Bose–Hubbard model on the square lattice at filling 1/3

Each site of the infinite square lattice holds any number of bosons, n = b†b. A site has 4 neighbours.
H = −Σ_⟨ij⟩ K_ij + Σ u_i, with K_ij = b_i†b_j + h.c. and u = 4n(n − 1).
Bound e, the lowest energy per site at mean density ⟨n⟩ = 1/3.

Bounds and percentage ranges are rounded outwards (lower ends down, upper ends up). Gaps and other percentages come from the printed numbers.

Anderson's bound writes H as a sum of overlapping cluster Hamiltonians h, each at least its lowest level. A chemical potential handles the density: replacing u by v = u + 4n shifts e by 4/3. Each h conserves N = Σ n, so small N can be diagonalized (levels at or near the minimum are rounded down, to certified floors). For the tail of large N, h is bounded by a sum of one-site floors, since ±K_ij ≤ n_i + n_j.
A bond has h = −K₁₂ + ¼(v₁ + v₂). On |1, 1⟩, |2, 0⟩ (symmetrized) it is [2, −2; −2, 4]. For N = 0…2 the lowest levels are 0, −0.0001, 0.764. For whole n the floor is n² − n ≥ 0 on each end, so h ≥ 0 for all N. So e ≥ −4/3 + 2 × (−0.0001) ≥ −1.334.

For the star of bonds around a site, let h be 0.53u + 1.54n at the centre, plus the mean of 0.47u + 1.49n − 2K over its 4 neighbours. For N = 0…5 the lowest levels are 0, −0.2017, −0.2022, −0.041, 0.287, 0.835. For whole n the floor is 2.12n² − 2.58n ≥ 0.79n − 1.25 on the centre and 0.47n² − 0.5975n ≥ 0.79n − 0.9175 on each of 4 tips, so h ≥ 0.79N − 4.92, which is at least −0.18 from N = 6 on. The stars add up to H with u replaced by u + 3.03n, so e ≥ −1.01 − 0.2022 ≥ −1.213.

Trial states bound e from above. The best Gutzwiller product of one-site states that was found has probabilities P(0), P(1), … ≈ 0.682, 0.303, 0.015, <0.001, … with |⟨b⟩| = 0.55. From its unrounded amplitudes, on-site energy 0.124 and hopping −1.221 give e ≤ −1.097. Products of clusters of 2 sites, holding 1/4 of the bonds, give −1.102. Those of 4 sites, holding 1/2 of the bonds, give −1.109.

In the table, a cluster's bonds first have equal weights within a class, each with its share of its ends. Then each u, n and bond gets its own weight. The chemical potential is optimized for every entry. Sectors up to the listed N are certified one by one, on symmetric states, which hold the lowest level by Perron–Frobenius. A double star is a bond and every bond that touches it. 'With all neighbours' adds every adjacent site, and all bonds among them. Gaps from the reweighted bounds to −1.109 are relative to T = 1.22, the size of the hopping energy in the cluster product.
clusters | sites | N ≤ | states in the largest sector | e ≥ (equal) | e ≥ (reweighted) | gap | seconds
bonds | 2 | 24 | 13 | −1.334 | −1.334 | 18% | 0.06
4-rings | 4 | 5 | 10 | −1.237 | −1.237 | 10% | 0.03
stars | 5 | 6 | 27 | −1.213 | −1.212 | 8.4% | 0.06
two 4-rings on one bond | 6 | 7 | 208 | −1.219 | −1.214 | 8.6% | 0.1
double stars | 8 | 11 | 1425 | −1.189 | −1.181 | 5.9% | 0.5
bonds with all neighbours | 8 | 11 | 8334 | −1.185 | −1.180 | 5.8% | 1

Once averaged over the lattice's symmetries, a state has the same ⟨n⟩, ⟨u⟩ and ⟨K⟩ throughout each class, and reweighting exploits that. The optimum of the equally weighted bonds with all neighbours has these uncertified averages:
part | averages | its best share of the class's u or K
α: 2 sites of degree 4 | ⟨n⟩ = 0.33, ⟨u⟩ = 0.080 | 0.60
β: 2 sites of degree 1 | ⟨n⟩ = 0.33, ⟨u⟩ = 0.063 | 0.10
γ: 4 sites of degree 2 | ⟨n⟩ = 0.34, ⟨u⟩ = 0.070 | 0.30
1 bond α–α | ⟨K⟩ = 0.61 | 0.24
2 bonds α–β | ⟨K⟩ = 0.63 | 0.21
4 bonds α–γ | ⟨K⟩ = 0.62 | 0.47
2 bonds γ–γ | ⟨K⟩ = 0.65 | 0.08
After reweighting, ⟨u⟩ = 0.079 on sites and ⟨K⟩ = 0.63 on bonds. Leaving the weights of n, of u or of the bonds unoptimized gives −1.183, −1.182 or −1.185. With all weights free, also making equivalent sites agree on every P(n) up to n = 4 adds nothing visible. At the reweighted optimum (−1.180) the 8-site cluster has N = 2 and 3 with weights 0.33 and 0.67, and P(n) ≈ 0.676, 0.314, 0.010, <0.001, … on a site of degree 4, against 0.681, 0.305, 0.014, <0.001, … in the cluster product. Thus −1.180 ≤ e ≤ −1.109, and the Gutzwiller bound is too high by 0.98% to 6.9% of T.

With the hopping scaled by s, using reweighted bonds with all neighbours:
s | e ≥ | Gutzwiller e ≤ | its largest |⟨b⟩|
1/4 | −0.273 | −0.239 | 0.51
1/2 | −0.564 | −0.508 | 0.53
3/4 | −0.868 | −0.796 | 0.54
5/4 | −1.496 | −1.405 | 0.56
3/2 | −1.817 | −1.720 | 0.56
2 | −2.464 | −2.358 | 0.57
As e is concave in s, the true hopping energy at s = 1 is at least (−2.464 + 1.109)/1 = −1.355 and at most (−1.109 + 0.273)/0.75 < −1.114.